Slowest relaxation of a stirred mixture of 4 species

N particles react by
A + B ⇌ B + C, k = 1 forward, 1 back
A + D ⇌ 2C, k = 1 forward, 1 back
2B ⇌ B + D, k = 1 forward, 1 back
B + C ⇌ B + D, k = 1 forward, 1 back
at rates k·nn′/N, or k·n(n − 1)/N for like reactants. Bound the master equation's least nonzero decay rate Δ, over all compositions, as N → ∞.

All bounds are rounded outwards (lower ones down, upper ones up). The percentage width comes from the printed bounds.

Write dp/dt = −Hp/N. Detailed balance holds at A:B:C:D = 1:1:1:1, so H is similar to a sum of positive terms hᵢⱼ, one for each pair of particles. Two particles: H = [[1,0,−1,0], [0,2,0,−1], [−1,0,2,−1], [0,−2,−1,2]] on AB,BB,BC,BD; H = [[1,−2], [−1,2]] on AD,CC; and H = 0 on any other pair. So a pair term has norm at most 3.802.

Upper bounds. The fractions obey a′ = −ab − ad + bc + c², b′ = −b² + bd, c′ = ab + 2ad − 2bc + bd − 2c², d′ = −ad + b² + bc − 2bd + c². Near an equilibrium, linear observables are eigenfunctions up to an error of order 1/√N, so each nonzero eigenvalue x of the linearized dynamics is at least Δ. Among the species present, its matrix is minus the Jacobian. For absent species it is instead minus the rate matrix of one such particle in that background, which counts as lost when a reaction leaves two of them. For example, by composition A:B:C:D,
1:0:0:0 has [[0,0,0,0], [0,1,0,0], [0,0,0,0], [0,0,0,1]], x²(x − 1)² = 0, so Δ ≤ 1.
0:0:0:1 has [[1,0,0,0], [0,2,0,0], [0,0,0,0], [0,0,0,0]], x²(x − 1)(x − 2) = 0, so Δ ≤ 1.
1:0:1:1 has [[1,0,−2,1], [0,1,0,0], [−2,0,4,−2], [1,0,−2,1]]/3, x²(3x − 1)(x − 2) = 0, so Δ ≤ 1/3.
1:1:1:1 has [[2,0,−3,1], [0,1,0,−1], [−3,0,6,−3], [1,−1,−3,3]]/4, x(16x³ − 48x² + 27x − 3) = 0, so Δ ≤ 0.1483.

Lower bounds. H² sums products of pair terms that coincide (≥ 0), share one particle (T) or are disjoint (R ≥ 0). If T + tR ≥ κH for n particles and some fixed t, averaging over the n-subsets of N particles gives T + tR(n − 3)/(N − 3) ≥ κH(N − 2)/(n − 2). For large N the left side is at most H², so Δ ≥ κ/(n − 2). For n = 3, κ is the least generalized eigenvalue away from the zero mode. On the classes of connected states on which H acts, leaving out repeated spectra:
AAB,ABB,ABC,ABD,BBB,BBC,BBD,BCC,BCD,BDD: H = [[2,0,−1,0,0,0,0,0,0,0], [0,4,0,−1,0,−2,0,0,0,0], [−2,0,3,−1,0,0,0,−2,0,0], [0,−2,−1,4,0,0,0,−2,−1,0], [0,0,0,0,6,0,−2,0,0,0], [0,−2,0,0,0,6,−2,0,−1,0], [0,0,0,0,−6,−2,6,0,0,−2], [0,0,−1,−1,0,0,0,6,−1,0], [0,0,0,−1,0,−2,0,−2,4,−2], [0,0,0,0,0,0,−2,0,−1,4]], T = [[2,0,−2,0,0,0,0,2,0,0], [0,12,0,−4,0,−14,2,2,3,0], [−4,0,6,−1,0,0,0,−10,2,0], [0,−8,−1,10,0,6,0,−10,−3,0], [0,0,0,0,30,2,−16,0,0,4], [0,−14,0,3,6,28,−16,0,−6,6], [0,2,0,0,−48,−16,36,0,3,−12], [2,2,−5,−5,0,0,0,24,−5,2], [0,6,2,−3,0,−12,6,−10,10,−8], [0,0,0,0,12,6,−12,2,−4,8]], 108κ⁹ − 2398κ⁸ + 21285κ⁷ − 97509κ⁶ + 248362κ⁵ − 352283κ⁴ + 259123κ³ − 78598κ² + 2438κ + 390 = 0, κ = −0.05289
AAD,ACC: H = [[2,−2], [−2,2]], T = [[2,−2], [−2,2]], κ = 1
ACD,CCC: H = [[1,−6], [−1,6]], T = [[4,−24], [−4,24]], κ = 4
That proves nothing.
For n = 4, t = 1, κ is the least generalized eigenvalue away from the zero mode. On the classes of connected states on which H acts, leaving out repeated spectra:
the 20 states connected to AAAB: κ = −0.07196
AAAD,AACC: H = [[3,−2], [−3,2]], T + R = [[6,−4], [−6,4]], κ = 2
AACD,ACCC: H = [[2,−6], [−2,6]], T + R = [[10,−30], [−10,30]], κ = 5
AADD,ACCD,CCCC: H = [[4,−2,0], [−4,3,−12], [0,−1,12]], T + R = [[12,−8,24], [−16,20,−144], [4,−12,120]], κ² − 13κ + 28 = 0, κ = (13 − √57)/2
That proves nothing.

Lower bounds on Δ as n grows. Knabe's version uses only the n-particle gap ε and the pair term's norm, and the other columns are κ/(n − 2):
n | largest matrix | gap ε of H ≥ | Knabe (ε − 3.802)/(n − 2) | t = 0 | t = 1 | t = 100 | seconds
3 | 10 | 0.8093 | none | fails (≈ −0.053) | fails (≈ −0.053) | fails (≈ −0.053) | 0.02
4 | 20 | 0.8651 | none | fails (≈ −0.040) | fails (≈ −0.036) | fails (≈ −0.019) | 0.02
5 | 35 | 0.9224 | none | fails (≈ −0.031) | fails (≈ −0.025) | 0.00600 | 0.04
7 | 84 | 1.044 | none | fails (≈ −0.021) | fails (≈ −0.0089) | 0.0450 | 0.07
10 | 220 | 1.25 | none | fails (≈ −0.013) | 0.00782 | 0.0877 | 0.3

So 0.0877 ≤ Δ ≤ 0.1483, a width of 41% of the upper bound. A worst state (uncertified) at n = 10, t = 100 has mean composition 32:23:24:21%, against 25:25:25:25% for the best equilibrium above.